Temple's bound with a proved gap for a 12-site piece of the square lattice in the Hubbard model

The sites, with one orbital each, lie on a square grid:

 1   2       3   4
 5   6   7   8   9
    10  11  12

The 15 nearest-neighbour bonds are 1–2, 3–4, 5–6–7–8–9, 10–11–12, 1–5, 2–6, 3–8, 4–9, 6–10, 7–11 and 8–12. The Hamiltonian is H = −t Σ hᵢⱼ + U Σ nᵢ↑nᵢ↓, where hᵢⱼ = Σσ (c†ᵢσ cⱼσ + h.c.) hops along a bond. Here t = 1 and U = 4, so energies are in units of t.

With four electrons and total spin 0, this finite lattice model has 1,716 multiplets, with energies E₀ ≤ E₁ ≤ …. We bound E₀ from both sides, using only products of the Hamiltonian with vectors.

Bounds are rounded outwards: lower ones (including Temple's ρ) down, and upper ones (the mean energies) up. Differences and percentages come from the printed numbers.

Temple's inequality says that a state with mean energy m and variance σ² gives E₀ ≥ m − σ²/(ρ − m), provided that m < ρ ≤ E₁. It follows from ⟨(H − E₀)(H − ρ)⟩ ≥ 0. A Ritz value for E₁ is an upper bound, so it can't serve as ρ. But the repulsion is positive, so no level Eⱼ falls as U grows, and at U = 0 all are known. The one-electron levels are ±2.7392, ±2.1358, ±1.5443, ±0.6622, ±0.3343 and 0 (twice). Listing their occupations from the lowest up, the free singlets begin:

level | occupations | energy
E₀ | 22 | −9.7500
E₁ | 211 | −9.1585
E₂ | 202 | −8.5670
E₃ | 121 | −8.5551
E₄ | 2101 | −8.2764
E₅ | 112 | −7.9636

The free E₁ gives ρ = −9.159, but at U = 4 the best trial state has m = −8.8244092, which is above it. So start from E₂ ≥ −8.568 and raise U in steps, with the start and the steps planned from the numerical low spectrum up to the final U. Eⱼ ≥ x means that at most j levels lie below x, so finding i of them in a window under x leaves at most j − i below the window, there and at all larger U. Residuals verify each value to 10⁻⁴ (0.01 s in all, without the planning).

U | known | eigenvalues found below that | conclusion
1.95 | E₂ ≥ −8.568 | −8.5730 | E₁ ≥ −8.574

So ρ = −8.574 is valid at U = 4. The trial states are Lanczos vectors grown from the free ground singlet, which has Σ⟨nᵢ↑nᵢ↓⟩ = 2×0.0135 + 4×0.0221 + 2×0.1018 + 0.0331 + 2×0.0125 + 0.0167 = 0.3938, and so m ≈ −9.7500 + 4×0.3938. The tridiagonal matrix begins with −8.17, 0.21, 2.59, 4.80, 1.12 on its diagonal and 2.20, 3.29, 6.60, 4.89 beside it. Lehmann's bound is Temple's for the vector of the same Krylov space that makes it highest. Widths are shares of the 0.650 that m gains in all.

Lanczos steps | m ≥ E₀ | σ² | ρ − m | Temple | width | Lehmann | width
0 | −8.174 | 4.85 | −0.400 | no bound | – | no bound | –
1 | −8.718 | 0.623 | 0.144 | −13.1 | 674% | −12.8 | 628%
2 | −8.7789 | 0.254 | 0.2049 | −10.02 | 191% | −9.66 | 136%
3 | −8.805 | 0.0678 | 0.231 | −9.10 | 45% | −9.02 | 33%
4 | −8.814 | 0.0396 | 0.240 | −8.98 | 26% | −8.905 | 14%
6 | −8.8223 | 0.00666 | 0.2483 | −8.850 | 4.3% | −8.837 | 2.3%
8 | −8.82395 | 0.00202 | 0.24995 | −8.8321 | 1.3% | −8.8277 | 0.58%
10 | −8.82435 | 0.000273 | 0.25035 | −8.8255 | 0.18% | −8.82501 | 0.10%
12 | −8.824399 | 0.000044 | 0.250399 | −8.82458 | 0.028% | −8.824498 | 0.015%
15 | −8.8244092 | 0.0000040 | 0.2504092 | −8.824426 | 0.0026% | −8.824418 | 0.0014%

Taking E₀ ≈ −8.8244092, after three steps the upper bound is off by 0.019 and Temple's by 0.28. The inequality allows the admixed states to sit at ρ, 0.250 above E₀, while their typical excitation energy σ²/(m − E₀) is 0.0678/0.019 ≈ 3.6. The numerical E₁ ≈ −8.230 in place of ρ would narrow Temple's last bracket by a factor of 2.37. Temple's last bound is −8.824426, and Lehmann's best gives −8.824418 ≤ E₀ ≤ −8.8244092. This singlet is nondegenerate, with the next at least 0.2504092 higher.